TM gap above band 3 of a hexagonal photonic crystal of round rods, with plane group p31m

Light in the plane of an infinite crystal obeys −∇²E = (2πν)² εE, for the field perpendicular to the plane, where ν is 1 over the vacuum wavelength. The cell is spanned by two unit vectors 120° apart. With centres in fractional coordinates, ε = 16 in discs of radius 0.07 centred at (0, 0.4), (0.4, 0) and (0.6, 0.6); ε = 16 in discs of radius 0.05 centred at (1/3, 2/3) and (2/3, 1/3); and ε = 1 elsewhere. Bound max ν₃(k) and min ν₄(k) over the Brillouin zone.

Bounds, including that on |k|, are rounded outwards (lower ones down, upper ones up). So are the percentages that bound gap/midgap, which come from the printed bounds on ν.

Wave vectors are listed in the reciprocal basis, so exp(2πi G·r) is periodic for integers G = (h, j), and |G|² = (4/3)[h² + hj + j²]. The discs fill f = 3×π×0.07²/(√3/2) ≈ 0.05333 and 2×π×0.05²/(√3/2) ≈ 0.01814 of the cell. So ε has mean 2.072 and Fourier coefficients 15 × Σ f F S, where F = 2J₁(x)/x at x = 2π|G| × radius, and S is the mean of exp(−2πi G·r) over the centres. These are the first few, with each entry calculated from unrounded values:

G | G² | x | F | S | coefficient
(1, 0) | 4/3 | 0.51, 0.36 | 0.968, 0.984 | −0.206, −0.5 | −0.293
(1, 1) | 4 | 0.88, 0.63 | 0.906, 0.951 | −0.436 − 0.709i, 1 | −0.057 − 0.514i
(2, 0) | 16/3 | 1.02, 0.73 | 0.876, 0.936 | 0.539, −0.5 | 0.251
(2, 1) | 28/3 | 1.34, 0.96 | 0.791, 0.889 | −0.064 + 0.438i, −0.5 | −0.161 + 0.277i
(3, 0) | 12 | 1.52, 1.09 | 0.737, 0.859 | 0.539, 1 | 0.552
(2, 2) | 16 | 1.76, 1.26 | 0.660, 0.815 | −0.064 + 0.438i, 1 | 0.188 + 0.231i
(3, 1) | 52/3 | 1.83, 1.31 | 0.636, 0.801 | −0.436 − 0.709i, −0.5 | −0.331 − 0.360i

Write [g] for a function's matrix in the kept plane waves. Ritz's method, with [ε], gives upper bounds. By Cauchy–Schwarz, multiplication by a positive g is at least the operator that is [1/g]⁻¹ on those waves and 0 on the rest. Apply that to g = c − ε, with a constant c > 16. The omitted waves then decouple and see ε = c. So replacing [ε] by c − [1/g]⁻¹ gives lower bounds, so long as each omitted wave has |k + G|² ≥ cν².

Symmetry and time reversal leave 1/12 of the zone, a triangle with corners Γ = (0, 0), M = (1/2, 0) and K = (1/3, 1/3). There |k| ≤ 0.667, so c = (least omitted |G| − 0.667)²/0.8², rounded down, serves up to ν = 0.8. Where a coarse search puts the edges:

waves | next G² | c | ν₃ at Γ | ν₄ at Γ | time
13 | 16/3 | 4.21 | ≤ 0.633, no lower bound | ≤ 0.763, no lower bound | 5 ms
43 | 52/3 | 19.1 | [0.471, 0.578] | [0.490, 0.718] | 13 ms
121 | 48 | 61.2 | [0.555, 0.566] | [0.664, 0.688] | 66 ms
349 | 388/3 | 179 | [0.5619, 0.5642] | [0.6788, 0.6819] | 0.9 s

With 349 waves, the symmetry points and corners have:

k | vacuum ν² | ν₃ | ν₄
Γ | 0, 4/3 (×6) | [0.561, 0.565] | [0.678, 0.682]
M | 1/3 (×2), 1 (×2) | [0.539, 0.542] | [0.717, 0.721]
K | 4/9 (×3), 16/9 (×3) | [0.479, 0.481] | [0.746, 0.750]

The quadratic form is convex in k. So on a triangle, the top Ritz value in the centre's three lowest states is greatest at a corner, and bounds ν₃ from above. Five triangles give ν₃ ≤ 0.5721:

corners | its ν there
Γ, (1/8, 0), (1/12, 1/12) | 0.5721, 0.5619, 0.5610
(1/12, 1/12), (1/4, 0), (1/6, 1/6) | 0.5633, 0.5589, 0.5447
(1/8, 0), (1/4, 0), (1/12, 1/12) | 0.5618, 0.5550, 0.5623
(1/6, 1/6), M, K | 0.5535, 0.5694, 0.4924
(1/4, 0), M, (1/6, 1/6) | 0.5573, 0.5485, 0.5500

For ν₄, take the lower-bound form, replace it by its tangent in k at the centre, and add a large penalty, of rank three, on its own three lowest states there. The least eigenvalue is then at most ν₄², and concave in k, so it's least at a corner. Five triangles give ν₄ ≥ 0.6729:

corners | its ν there
Γ, (1/8, 0), (1/12, 1/12) | 0.6729, 0.6839, 0.6848
(1/12, 1/12), (1/4, 0), (1/6, 1/6) | 0.6842, 0.6953, 0.7031
(1/8, 0), (1/4, 0), (1/12, 1/12) | 0.6842, 0.6965, 0.6848
(1/6, 1/6), M, K | 0.6986, 0.6984, 0.7375
(1/4, 0), M, (1/6, 1/6) | 0.6964, 0.7076, 0.6984

Now bisect the worst cell repeatedly, each half keeping its parent's bound if that is better.

triangles | max ν₃ ≤ | min ν₄ ≥ | gap/midgap ≥ | time
1 + 1 | 0.6521 | 0.6219 | not proved | 0.4 s
5 + 5 | 0.5721 | 0.6729 | 16.1% | 2.4 s
20 + 20 | 0.5642 | 0.6788 | 18.4% | 9.7 s

So 0.5642 < ν < 0.6788 has no TM mode. Conversely ν₃ ≥ 0.5619 at Γ and ν₄ ≤ 0.6819 there too, which encloses both edges and limits the ratio to 19.3%. Before rounding, the cutoff's uncertainty in those two levels makes up nearly all of the enclosures' combined width. Those two Ritz states hold 87% and 77% of their electric energy where ε = 16.

TE modes fill this gap: band 2 runs from below 0.552 at M to above 0.799 at Γ.

With 151 waves and other sizes:

radius | max ν₃ | min ν₄
0.055, 0.035 | [0.637, 0.657] | [0.797, 0.843]
0.065, 0.045 | [0.578, 0.592] | [0.700, 0.732]
0.075, 0.055 | [0.530, 0.541] | [0.625, 0.646]
0.085, 0.065 | [0.490, 0.501] | [0.565, 0.580]

Raising ε anywhere lowers every frequency, so 0.592 < ν < 0.625 stays free of TM modes even if each radius errs independently by up to 0.005.